Ground-state bootstrap of two planar rotors with ferromagnetic coupling

The angles φⱼ have period 2π, and nⱼ = −i ∂/∂φⱼ has no cut-off. H = 2n₁² + 2n₂² + V, with
  V = −cos(φ₁ − φ₂) − 6 cos 3φ₁ − 6 cos 3φ₂.
Bound the ground energy E₀ on both sides.

Bounds are rounded outwards (lower ones down, upper ones up). Gaps and growth factors come from the printed numbers.

The ground state is invariant under (φ₁, φ₂) → (−φ₁, −φ₂) and (φ₁, φ₂) → (φ₂, φ₁). For an angle θ, write i[H, θ] = 2κm with [θ, m] = i, and V′ = i[m, V]. The stationarity of m sin tθ is the recursion 2κt⟨m cos tθ m⟩ = ⟨V′ sin tθ⟩ − ½κt³⟨cos tθ⟩. For instance, at t = 1:
  θ = 3φ₁: κ = 18, m = (1/3)n₁, V′ = (sin(φ₁ − φ₂) + 18 sin 3φ₁)/3
    ⟨m cos θ m⟩ = (18 − 54⟨cos 3φ₁⟩ + ⟨cos(2φ₁ + φ₂)⟩ − ⟨cos(4φ₁ − φ₂)⟩ − 18⟨cos 6φ₁⟩)/216
  θ = φ₁ − φ₂: κ = 4, m = 0.5n₁ − 0.5n₂, V′ = sin(φ₁ − φ₂) + 9 sin 3φ₁ − 9 sin 3φ₂
    ⟨m cos θ m⟩ = (1 − 4⟨cos(φ₁ − φ₂)⟩ + 9⟨cos(2φ₁ + φ₂)⟩ + 9⟨cos(φ₁ + 2φ₂)⟩ − ⟨cos(2φ₁ − 2φ₂)⟩ − 9⟨cos(4φ₁ − φ₂)⟩ − 9⟨cos(φ₁ − 4φ₂)⟩)/16

For a real periodic F, H is the local energy ε = (H exp F)/exp F plus a positive form in the operators ∂ⱼ − ∂ⱼF. Take
  F = 0.06 cos(φ₁ − φ₂) + 0.26 cos 3φ₁ + 0.26 cos 3φ₂
  ∂₁F = −0.06 sin(φ₁ − φ₂) − 0.78 sin 3φ₁
  ∂₂F = 0.06 sin(φ₁ − φ₂) − 0.78 sin 3φ₂
  ε = −1.224 − 0.76 cos(φ₁ − φ₂) − 1.32 cos 3φ₁ − 0.0936 cos(2φ₁ + φ₂) − 0.0936 cos(φ₁ + 2φ₂) − 1.32 cos 3φ₂ + 0.0072 cos(2φ₁ − 2φ₂) + 0.0936 cos(4φ₁ − φ₂) + 0.0936 cos(φ₁ − 4φ₂) + 0.6084 cos 6φ₁ + 0.6084 cos 6φ₂
A sum of squares proves ε ≥ −4, so E₀ ≥ −4. With more harmonics,
  F = 0.16 cos(φ₁ − φ₂) + 0.3 cos 3φ₁ + 0.02 cos(2φ₁ + φ₂) + 0.02 cos(φ₁ + 2φ₂) + 0.3 cos 3φ₂ − 0.01 cos 6φ₁ − 0.01 cos 6φ₂
  ε = −1.6824 − 0.5072 cos(φ₁ − φ₂) − 0.4856 cos 3φ₁ − 0.0944 cos(2φ₁ + φ₂) − 0.0944 cos(φ₁ + 2φ₂) − 0.4856 cos 3φ₂ − 0.0208 cos(2φ₁ − 2φ₂) + 0.2928 cos(4φ₁ − φ₂) + 0.2928 cos(φ₁ − 4φ₂) + 0.09 cos 6φ₁ + 0.0912 cos(5φ₁ + φ₂) + 0.038 cos(4φ₁ + 2φ₂) + 0.0032 cos(3φ₁ + 3φ₂) + 0.038 cos(2φ₁ + 4φ₂) + 0.0912 cos(φ₁ + 5φ₂) + 0.09 cos 6φ₂ + 0.0024 cos(5φ₁ − 2φ₂) + 0.0024 cos(2φ₁ − 5φ₂) − 0.0192 cos(7φ₁ − φ₂) − 0.0192 cos(φ₁ − 7φ₂) − 0.108 cos 9φ₁ − 0.0048 cos(8φ₁ + φ₂) − 0.0024 cos(7φ₁ + 2φ₂) − 0.0024 cos(2φ₁ + 7φ₂) − 0.0048 cos(φ₁ + 8φ₂) − 0.108 cos 9φ₂ + 0.0036 cos 12φ₁ + 0.0036 cos 12φ₂
Now ε ≥ −2.8, so E₀ ≥ −2.8.

At level L, an operator O combines products of up to L of V's exponentials, and of up to L − 1 with one nⱼ. Every state has ⟨O†O⟩ ≥ 0, and the ground state is stationary and has ⟨O†[H, O]⟩ ≥ 0 too. The least and greatest ⟨H⟩ that they allow bound E₀, by exactly checked semidefinite duals. The gap is from the lower bound to the best trial energy, relative to the energy gained from V, −E₀ ≈ 2.07.

L | operators | lower, from ⟨O†O⟩ alone | lower | upper | gap | seconds
1 | 9 | −3.85 | −2.69 | none | 0.30 | 0.1
2 | 39 | −2.169 | −2.0780 | 3.14 | 0.0024 | 0.4
3 | 105 | −2.0754 | −2.0729953 | 1.10 | 2.3×10⁻⁶ | 3

Trial states give E₀ ≤ −1.91 (a product state) and E₀ ≤ −2.0729906 (all |nⱼ| ≤ 15). With constraints left out at level 2:

restriction | lower | distance from the best trial energy grows by
no exponential multiplies an nⱼ | −2.154 | ×16
only multiples of one term's angle | −2.154 | ×16
⟨O†[H, O]⟩ ≥ 0 only at level 1, stationarity kept | −2.127 | ×11
no product of two exponentials | −2.24 | ×33
no new operator uses φ₁ − φ₂ | −2.20 | ×25

The constraints bound other means too. The last two columns are uncertified.

mean of | certified at level 2, with ⟨H⟩ ≤ the trial energy | an optimum of ⟨O†O⟩ ≥ 0 at level 1 | product state
cos(φ₁ − φ₂) | [0.28, 0.39] | 0.74 | 0 within 10⁻⁴
cos 3φ₁ | [0.308, 0.324] | 0.45 | 0.31
n₁² | [0.482, 0.546] | 0.58 | 0.44
n₁n₂ | [−0.038, −0.018] | −0.022 | 0 within 10⁻⁴

Second-order perturbation theory gives −2.1250, which is provably too low.